A sum of squares for a compass model on a graph of six sites and six bonds

Each site has a spin ½ with Pauli matrices X, Y, Z, and a string is a product of these. Enclose the lowest eigenvalue E₀ of
  (a) H = −X₁X₂ − 2Z₂Z₃ − 2Y₂Y₄ − 2X₃X₅ − 2X₄X₅ − Z₅Z₆
  (b) H = −Z₁Z₂ − X₂X₃ − Y₂Y₄ − Z₃Z₅ − X₄X₅ − X₅X₆

Bounds are rounded outwards (lower ones down, upper ones up). Unless stated otherwise, percentages come from the rounded numbers as printed.

(a) Giving each term its own lowest eigenvalue, E₀ ≥ −10. The aim is to write the energy as a constant plus squares A†A, whose means cannot be negative. In A†A, two strings with real coefficients leave a cross term only if they commute, and a relative factor i reverses that. Take
  A₁ = 10 − 4Z₂Z₃ − 4Y₂Y₄ − 2X₃X₅ − 2X₄X₅ − 3X₃X₄
    A₁² = 149 − 80Z₂Z₃ − 80Y₂Y₄ − 28X₃X₅ − 28X₄X₅ − 52X₃X₄ + 16Z₂Z₃X₄X₅ + 16Y₂X₃Y₄X₅
  A₂ = Z₂Z₃ + Y₂Y₄ − 6X₃X₅ − 6X₄X₅ + 6Z₅Z₆ + iZ₂Y₃X₅ − iY₂Z₄X₅ − 5iX₃Y₅Z₆ − 5iX₄Y₅Z₆ + 10X₃X₄
    A₂†A₂ = 262 − 32Z₂Z₃X₄X₅ + 2Z₂Z₃Z₅Z₆ − 178X₃X₅ − 2X₂Z₃Z₄X₅ − 2Z₂Y₃Y₅Z₆ − 32Y₂X₃Y₄X₅ + 2Y₂Y₄Z₅Z₆ − 2X₂Y₃Y₄X₅ − 178X₄X₅ + 2Y₂Z₄Y₅Z₆ + 122X₃X₄ + 12Z₂Z₃ − 120Z₅Z₆ + 12Y₂Y₄
  A₃ = 3Z₂Z₃ − 3Y₂Y₄ − 2iX₁Y₂Z₃ − 2iX₁Z₂Y₄ + 3iX₂Z₃Y₄
    A₃†A₃ = 35 − 24X₁X₂ − 18Y₂Y₄ − 18Z₂Z₃
Let W = 2A₁² + A₂†A₂ + 5A₃†A₃, and compare it with the energy term by term:
operator | coefficient in W | in 120H
X₁X₂ | 5·(−24) = −120 | −120
Z₂Z₃ | 2·(−80) + 12 + 5·(−18) = −238 | −240
Y₂Y₄ | 2·(−80) + 12 + 5·(−18) = −238 | −240
X₃X₅ | 2·(−28) − 178 = −234 | −240
X₄X₅ | 2·(−28) − 178 = −234 | −240
Z₅Z₆ | −120 | −120
X₃X₄ | 2·(−52) + 122 = 18 | 0
Z₂Z₃X₄X₅ | 2·16 − 32 = 0 | 0
Y₂X₃Y₄X₅ | 2·16 − 32 = 0 | 0
Z₂Z₃Z₅Z₆ | 2 | 0
X₂Z₃Z₄X₅ | −2 | 0
Z₂Y₃Y₅Z₆ | −2 | 0
Y₂Y₄Z₅Z₆ | 2 | 0
X₂Y₃Y₄X₅ | −2 | 0
Y₂Z₄Y₅Z₆ | 2 | 0
1 | 2·149 + 262 + 5·35 = 735 | 0
So 120H = W − 735 − 2Z₂Z₃ − 2Y₂Y₄ − 6X₃X₅ − 6X₄X₅ − 18X₃X₄ − 2Z₂Z₃Z₅Z₆ + 2X₂Z₃Z₄X₅ + 2Z₂Y₃Y₅Z₆ − 2Y₂Y₄Z₅Z₆ + 2X₂Y₃Y₄X₅ − 2Y₂Z₄Y₅Z₆. As ⟨W⟩ ≥ 0 and no string's mean exceeds 1 in size, E₀ ≥ (−735 − 2 − 2 − 6 − 6 − 18 − 2 − 2 − 2 − 2 − 2 − 2)/120 = −781/120 ≥ −6.5084.

For an upper bound, start from the uniform mixture with X₁X₂ = X₃X₅ = X₄X₅ = 1. With c = cos θ and s = sin θ, U = exp(iθG/2) has U†PU = cP + i·sPG if P anticommutes with G. Apply U in turn for
  G = Y₂Z₄X₅, c₁ = 4/5, s₁ = −3/5
  G = Z₂Y₃X₅, c₂ = 15/17, s₂ = 8/17
  G = X₃Y₅Z₆, c₃ = 40/41, s₃ = 9/41
Only products of the fixed strings have nonzero means in the starting state, so ⟨X₁X₂⟩ = c₁c₂ = 12/17, ⟨Z₂Z₃⟩ = s₂c₃ = 320/697, ⟨Y₂Y₄⟩ = −s₁c₂ = 9/17, ⟨X₃X₅⟩ = c₂c₃ = 600/697, ⟨X₄X₅⟩ = c₁c₃ = 32/41, ⟨Z₅Z₆⟩ = c₂s₃ = 135/697. This gives ⟨H⟩ = −12/17 − 2·(320/697) − 2·(9/17) − 2·(600/697) − 2·(32/41) − 135/697 = −4293/697 ≤ −6.1592.

Hence −6.5084 ≤ E₀ ≤ −6.1592, a gap of 5.7% of the trial energy's depth below the spectrum's mean (at 0). Numerically (uncertified) E₀ ≈ −6.2827, so the lower bound has 65% of the slack. Of the unrounded lower bound's slack in the ground state, in shares rounded to add up, the squares in turn hold 12%, 8%, 3%, and the leftover terms 77%.

(b) Term by term, E₀ ≥ −6. Take
  A₁ = 3 − 2Z₃Z₅ − 2X₅X₆ + iZ₃X₄Y₅
    A₁†A₁ = 18 − 12Z₃Z₅ − 12X₅X₆ − 4X₄X₅ + 4Z₃X₄Z₅X₆
  A₂ = 4 − 5X₄X₅ + 2iY₂Z₄X₅ − 2iZ₃Y₅X₆
    A₂†A₂ = 49 − 40X₄X₅ − 20Y₂Y₄ − 20Z₃X₄Z₅X₆
  A₃ = 5X₂ − 3X₃ + 3iZ₁Y₂ − 2iZ₂Y₄
    A₃†A₃ = 47 − 30X₂X₃ − 30Z₁Z₂ − 20Y₂Y₄
Let W = 5A₁†A₁ + A₂†A₂ + 2A₃†A₃:
operator | in W | in 60H
Z₁Z₂ | 2·(−30) = −60 | −60
X₂X₃ | 2·(−30) = −60 | −60
Y₂Y₄ | −20 + 2·(−20) = −60 | −60
Z₃Z₅ | 5·(−12) = −60 | −60
X₄X₅ | 5·(−4) − 40 = −60 | −60
X₅X₆ | 5·(−12) = −60 | −60
Z₃X₄Z₅X₆ | 5·4 − 20 = 0 | 0
1 | 5·18 + 49 + 2·47 = 233 | 0
So 60H = W − 233. As ⟨W⟩ ≥ 0, E₀ ≥ −233/60 ≥ −3.8834.

For an upper bound, start from the uniform mixture with Z₁Z₂ = X₄X₅ = X₅X₆ = 1. Apply U in turn for
  G = Z₁Y₂X₃, c₁ = 21/29, s₁ = −20/29
  G = Y₂Z₄X₅, c₂ = 12/13, s₂ = −5/13
  G = Z₃Y₅X₆, c₃ = 12/13, s₃ = 5/13
Then ⟨Z₁Z₂⟩ = c₁c₂ = 252/377, ⟨X₂X₃⟩ = −s₁c₂c₃ = 2880/4901, ⟨Y₂Y₄⟩ = −s₂ = 5/13, ⟨Z₃Z₅⟩ = s₃ = 5/13, ⟨X₄X₅⟩ = c₂c₃ = 144/169, ⟨X₅X₆⟩ = c₃ = 12/13. This gives ⟨H⟩ = −252/377 − 2880/4901 − 5/13 − 5/13 − 144/169 − 12/13 ≤ −3.8004.

Hence −3.8834 ≤ E₀ ≤ −3.8004, a gap of 2.2% of the trial energy's depth below the spectrum's mean (at 0). Numerically E₀ ≈ −3.8315, so the lower bound has 63% of the slack. The squares hold 36%, 15%, 49%.